Cutting planes from counting electrons and coupling spins: 9 electrons in 8 orbitals of the isocyanato radical with its N–C bond stretched to 2.10 Å

The isocyanato radical (CNO, SMILES [N]=C=O), with its N–C bond stretched from 1.20 to 2.10 Å. It lies along z. Bond lengths in Å: C–O 1.16. We keep 9 electrons in 8 localized ROHF/def2-SVP orbitals of the doublet, and freeze the other 12. Filled in the mean field: 1 = sp(C), 2 = s(N), 3 = πy(C–O), 4 = px(N). Half filled: 5 = py(N). Empty: 6 = πx*(C–O), 7 = πy*(C–O), 8 = pz(N).

H = Σ h_pq E_pq + ½ Σ (pq|rs)(E_pq E_rs − δ_qr E_ps), where E_pq = a_p†a_q + b_p†b_q, and a and b annihilate up and down electrons. Our bounds are for this finite model, defined by these rounded integrals, with h_pq = h_qp, (pq|rs) = (qp|rs) = (rs|pq) and all others zero. Repulsion integrals under 5 were replaced by their mean field. All energies are in millihartree.
h11 = −3515, h22 = −4320, h33 = −2884, h44 = −3816, h55 = −3870, h66 = −2871, h77 = −2804, h88 = −3933, h12 = −133, h18 = 198, h28 = 179, h35 = −38, h37 = −211, h46 = 113, h57 = 91
(11|11) = 626, (11|22) = 313, (11|33) = 358, (11|44) = 310, (11|55) = 310, (11|66) = 503, (11|77) = 503, (11|88) = 369, (22|22) = 683, (22|33) = 176, (22|44) = 648, (22|55) = 662, (22|66) = 230, (22|77) = 226, (22|88) = 663, (33|33) = 644, (33|44) = 178, (33|55) = 177, (33|66) = 482, (33|77) = 519, (33|88) = 201, (44|44) = 663, (44|55) = 609, (44|66) = 233, (44|77) = 227, (44|88) = 614, (55|55) = 692, (55|66) = 229, (55|77) = 228, (55|88) = 628, (66|66) = 565, (66|77) = 520, (66|88) = 270, (77|77) = 569, (77|88) = 267, (88|88) = 707
(12|12) = 10, (13|13) = 16, (14|14) = 5, (16|16) = 72, (17|17) = 72, (18|18) = 56, (24|24) = 132, (25|25) = 135, (28|28) = 129, (36|36) = 13, (37|37) = 137, (45|45) = 34, (46|46) = 11, (48|48) = 34, (57|57) = 6, (58|58) = 35, (67|67) = 24, (68|68) = 8, (78|78) = 8
(11|12) = 8, (11|18) = 85, (11|28) = −61, (11|35) = 6, (11|37) = 102, (11|46) = 22, (11|57) = 14, (22|12) = 5, (22|18) = −94, (22|28) = 6, (22|35) = 9, (22|37) = 31, (22|46) = −55, (22|57) = −42, (33|18) = 54, (33|28) = −25, (33|35) = −16, (33|37) = −113, (33|46) = 27, (33|57) = 23, (44|12) = 8, (44|18) = −82, (44|28) = −10, (44|35) = 8, (44|37) = 30, (44|46) = −56, (44|57) = −37, (55|12) = 8, (55|18) = −86, (55|28) = −10, (55|35) = 9, (55|37) = 31, (55|46) = −50, (55|57) = −45, (66|18) = 82, (66|28) = −38, (66|37) = 19, (66|46) = 31, (66|57) = 19, (77|18) = 83, (77|28) = −38, (77|37) = 26, (77|46) = 27, (77|57) = 22, (88|12) = 11, (88|18) = −88, (88|28) = −19, (88|35) = 9, (88|37) = 41, (88|46) = −46, (88|57) = −36
(12|18) = −6, (12|28) = −33, (13|17) = 32, (13|78) = 10, (14|16) = 12, (14|24) = 5, (14|48) = −9, (15|17) = 9, (15|58) = −9, (16|24) = 10, (16|26) = −5, (16|68) = 22, (17|25) = 10, (17|27) = −5, (17|38) = 9, (17|78) = 22, (18|37) = 21, (18|46) = 19, (18|57) = 14, (24|26) = −18, (24|48) = −8, (25|27) = −13, (25|58) = −8, (28|37) = −9, (28|46) = −6, (28|57) = −5, (35|37) = 11, (36|67) = 5, (46|57) = 7

How far can a lower bound on the energy E of the lowest doublet be raised by linear inequalities that can be derived by hand, with no new matrix conditions? The variational 2-RDM (two-electron reduced density matrix) lower bound, or bootstrap, is a semidefinite program. Its unknowns are the one- and two-body moments (expectation values), and it minimizes ⟨H⟩ under conditions that the true state meets. The moments that it finds, the minimizer, need not be those of any state. They can be taken real, and averaged over spin rotations and the changes of orbitals' signs that leave H unchanged. For an open shell, averaging over rotations makes the program smaller but the bound weaker. We start with the sum rules ⟨N⟩ = 9, ⟨E_pq N⟩ = 9⟨E_pq⟩ and ⟨S²⟩ = ¾, and with ⟨O†O⟩ ≥ 0 for every O that removes two electrons (the P condition), adds two (Q) or moves one (G). At each step we try several further conditions, and keep the cheapest that gains at least three quarters as much as the best.

For orbital 1, say, α1 = a1†a1, β1 = b1†b1, α1′ = 1 − α1, n1 = E11, m1 = 2 − n1, S1 is its spin, and z1, s1 and d1 project on zero, single and double occupation. A configuration lists the number of electrons in each orbital. The upper bound comes from a truncated configuration-interaction (CI) trial state, here CI in the configurations 22221000, 12211101, 22021020, 22201002, 22211100, 20221002, 02221200 and 02221020, at −19418.566. Its main configurations, with their weights rounded down, are 22221000 94.0%, 22021020 1.4%, 22201002 1.2%, 12211101 1.2%, 20221002 0.89%, 02221200 0.47%. We build several such states with the help of full CI, which is affordable here, and pick one with a small error. Full CI also guides the search, by showing how much is left to gain. Numbers are computed in floating point unless they are called proved. Proved bounds are rounded outwards. Unproved energies and gains can be off by 1 in their last digit, as we round them so that they add up. Working uses the printed numbers, an expectation value given without working uses the unrounded moments, and a 0 may be a small number rounded.

Step 1. P, Q and G give −19475.048, which leaves a gap of 56.482. We show a few of the moments, rounded, in units of 10⁻³. We mostly pick ones that differ a lot from the trial state's, or that a test below depends on.
moment | meaning | trial state | minimizer
d7 | πy*(C–O) doubly occupied | 19 | 44
m4 | holes in px(N) | 39 | 574
n8 | electrons in pz(N) | 54 | 366
m3n6 | holes in πy(C–O) times electrons in πx*(C–O) | 0 | 129
S4·S6 | spin correlation of px(N) and πx*(C–O) | −10 | −108
S5·S7 | spin correlation of py(N) and πy*(C–O) | 0 | −89
E81 | an electron from sp(C) to pz(N) | −8 | −189
Against the trial state, the minimizer changes the terms of H that move no electrons by +65.75. Among the others, it saves most on moving an electron from sp(C) to pz(N) (−33.18), then a pair from πy(C–O) to πy*(C–O) (−16.71), then a pair from sp(C) to πx*(C–O) (−10.78).

To find the numbered tests, we scan thousands of simple inequalities at the minimizer, and pick a few that it breaks, favouring short ones with a large estimated gain. For contrast, we sometimes add one that it meets.

(1) The spin of py(N) can couple to πy*(C–O) only while that holds one electron, and S5·S7 is −¾ in a singlet and ¼ in a triplet. So S5·S7 ≥ −¾ s7.
⟨¾ s7 + S5·S7⟩ = ¾(55) + (−89) ≈ −48, which is impossible. The trial state gives 0.

(2) The spin of πx*(C–O) can't pair fully with px(N), py(N) and pz(N) at once. They have spin j ≤ 3/2, and its product with a spin ½ is at least −(j + 1)/2. So S6·(S4 + S5 + S8) ≥ −(5/4) s6.
⟨(5/4) s6 + S4·S6 + S5·S6 + S6·S8⟩ = (5/4)(96) + (−108) + (−84) + (−71) = −143, which is impossible. The trial state gives 3.7.

(3) X = β6 + α7 − α3′ takes integer values, so X(X − 1) ≥ 0.
⟨½X(X − 1)⟩ = ⟨α3′ − α3′β6 − α3′α7 + β6α7⟩ = 47 − 36 − 47 + 17 = −19, which is impossible. The trial state gives 0.

A triangle inequality says that the probabilities of an occupation pattern on three spin orbitals and of its opposite have a nonnegative sum.
A condition's cost is its number of Lagrange multipliers: one for an equation or inequality, and r(r + 1)/2 for each spin block with r rows, which makes 6304 for P, Q and G. Its gain is the rise in the bound when we add it and solve again.
condition | cost | gain
(1) alone | 1 | 0.640
(2) alone | 1 | 2.918
(3) alone | 1 | 2.084
(1), (2) and (3) | 3 | 4.017
(1) for every choice of orbitals | 56 | 2.262
(3) for every choice of orbitals | 168 | 2.141
all triangle inequalities | 1120 | 7.842
We keep all triangle inequalities, and the gap falls to 48.640.

Step 2.
moment | meaning | trial state | minimizer
m4 | holes in px(N) | 39 | 462
s5 | py(N) singly occupied | 1000 | 796
z1 | sp(C) empty | 9 | 41
m1m4 | holes in sp(C) times holes in px(N) | 12 | 164
E81 | an electron from sp(C) to pz(N) | −8 | −197

(4) While sp(C) holds one electron, the other orbitals have spin 0 or 1, to make ½ in all. Then S1·S = ½(S² + S1² − (S − S1)²) is ¾ or −¼. So S1·S ≥ −¼ s1.
⟨S1·S⟩ = ⟨¾ s1 + S1·S2 + S1·S3 + S1·S4 + S1·S5 + S1·S6 + S1·S7 + S1·S8⟩ = ¾(71) + 0 + (−7) + (−41) + (−54) + 21 + 9 + (−54) ≈ −73
⟨¼ s1 + S1·S⟩ = ¼(71) + (−73) ≈ −55, which is impossible. The trial state gives 1.8.

(5) W = 3 S1·S8 + 2 S1·S5 vanishes unless sp(C) has an unpaired electron. If only orbital 8 has one too, W ≥ −9/4, and if only 5 has, W ≥ −3/2. If both have, W is 5/4 in the quartet and −5/4 ± ½√7 in the doublets. So, rounding down, W ≥ −(21/8) s1.
⟨(21/8) s1 + 3 S1·S8 + 2 S1·S5⟩ = (21/8)(71) + 3(−54) + 2(−54) ≈ −84, which is impossible. The trial state gives 3.9.

(6) An orbital that is empty or doubly occupied acts as a spin ½ (Anderson's pseudospin), which adding a pair flips. W = ¼[(n1 − 1)(n4 − 1) + (E14² + E41²)] is a product of the pseudospins of sp(C) and px(N). It is ¼ or −¾ if neither is singly occupied, and otherwise 0. So W ≤ ¼(1 − s4).
⟨¼(1 − s4) − W⟩ = ⟨¼ m1 + ½ z4 − ¼ m1m4 − ½ E41²⟩ = ¼(153) + ½(10) − ¼(164) − ½(20) = −7.75, which is impossible. The trial state gives 10.6. Mixing in 7.75/18.35 ≈ 42% of the trial state would repair it, so alone it can close at most that much of the gap.

condition | cost | gain
(4) alone | 1 | 1.584
(5) alone | 1 | 1.137
(6) alone | 1 | 0.240
(2) alone | 1 | 0.715
(4), (5) and (6) | 3 | 1.824
(1), (2) and (3) | 3 | 0.715
(4) for every choice of orbitals | 8 | 4.400
(6) for every choice of orbitals | 56 | 0.530
(5) for every choice of orbitals | 336 | 2.805
We keep (4) for every choice of orbitals, and the gap falls to 44.240.

Step 3. The unit is now 10⁻⁴.
moment | meaning | trial state | minimizer
m4 | holes in px(N) | 387 | 4419
m1m3 | holes in sp(C) times holes in πy(C–O) | 0 | 1188
m1n6 | holes in sp(C) times electrons in πx*(C–O) | 308 | 1634
S1·S6 | spin correlation of sp(C) and πx*(C–O) | 20 | 218
E81 | an electron from sp(C) to pz(N) | −76 | −1842

(7) X = α6 + β6 + β7 − α1′ − β3′ takes integer values, so X(X − 1) ≥ 0.
⟨½X(X − 1)⟩ = ⟨α1′ + β3′ + α1′β3′ − α1′α6 − α1′β6 − α1′β7 − β3′α6 − β3′β6 − β3′β7 + α6β6 + α6β7 + β6β7⟩ = 683 + 433 + 314 − 336 − 481 − 383 − 237 − 270 − 419 + 149 + 223 + 256 = −68, which is impossible. The trial state gives 0.

(8) Let F be the part of H on πy(C–O) and px(N), with the mean field of electrons outside (2 in orbital 1, 2 in orbital 2, 1 in orbital 5), which makes h33 = −1655, h44 = −1445 and h34 = 0.
Diagonalizing it for each number of electrons and spin that can occur there, and rounding down to eighths, shows that F is at least: (0, 0) 0, (1, ½) −1655, (2, 0) −2922, (2, 1) −2922, (3, ½) −3755, (4, 0) −4181.
With X = n3 + n4 − 3, it follows that F ≥ L = −3755 − 630 X + 203 X². This is a subsystem constraint.
As plain numbers, the minimizer has ⟨F⟩ = −3886.3, ⟨X⟩ = 0.4715 and ⟨X²⟩ = 0.7813, so ⟨F − L⟩ = −3886.3 + 3755 + 630(0.4715) − 203(0.7813) ≈ 7.14, so it holds. The trial state gives 14.16.

(9) The spin of πx*(C–O) can couple to sp(C) only while that holds one electron. So S1·S6 ≤ ¼ s1.
⟨¼ s1 − S1·S6⟩ = ¼(661) − 218 ≈ −53, which is impossible. The trial state gives 10.3. So alone it can close at most 53/63.3 ≈ 84% of the gap.

(10) W = ¼[(n1 − 1)(n3 − 1) + (E13² + E31²)] is a product of the pseudospins of sp(C) and πy(C–O). It is ¼ or −¾ if neither is singly occupied, and otherwise 0. So W ≤ ¼(1 − s1).
⟨¼(1 − s1) − W⟩ = ⟨¼ m3 + ½ z1 − ¼ m1m3 − ½ E31²⟩ = ¼(866) + ½(352) − ¼(1188) − ½(282) = −45.5, which is impossible. The trial state gives 38. So alone it can close at most 45.5/83.5 ≈ 54% of the gap.

condition | cost | gain
(7) alone | 1 | 0.288
(9) alone | 1 | 0.283
(10) alone | 1 | 0.137
(5) alone | 1 | 0.110
(7), (9) and (10) | 3 | 0.643
(9) for every choice of orbitals | 56 | 0.824
(10) for every choice of orbitals | 56 | 0.364
(5) for every choice of orbitals | 336 | 0.234
The last addition has cut the gain of (5) for every choice of orbitals from 2.805 to 0.234. We keep (7), (9) and (10), and the gap falls to 43.597.

In one more step we solve with 7 conditions, but the one that we would keep narrows the gap by under 1%. We stop without it.

Erdahl's T1 condition is ⟨O†O + OO†⟩ ≥ 0 for any sum O of products of three annihilators. The three-body terms cancel. T2 is like T1, but for products of a creator followed by two annihilators. T2′ extends T2 by letting each of its two squares add its own single annihilators, on any of the same orbitals, to O.
These three additions cost 1131, and close 23% of the gap. Leaving out each addition in turn would lose 3.680, 4.857 and 0.643. For comparison, P, Q and G would leave 34.201 with all of T1 at a cost of 15792, or 16.146 with all of T2′ at a cost of 164856. On top of all of T2′, our inequalities would still gain 1.113, so it doesn't imply them all.

For the member of the multiplet with Sz = S, which S₊ annihilates, instead of the average over rotations, P, Q and G alone would cost 18200 and leave an energy gap of 40.817.

For the conditions that we kept, the Lagrange multipliers write H as a constant plus terms with nonnegative expectation values (a sum-of-squares certificate, too long to print). Rounding them and the trial state, checking in exact arithmetic and rounding the result outwards proves −19462.164 ≤ E ≤ −19418.566.
Evaluating the certificate in the trial state shows where the remaining gap is, rounded so as to add up: 4.947 in P, 9.597 in Q, 27.560 in G, 0.925 in all triangle inequalities, 0.218 in (4) for every choice of orbitals and 0.350 in (7), (9) and (10). Full CI gives −19429.774, so 11.208 of the gap is the trial state's own error.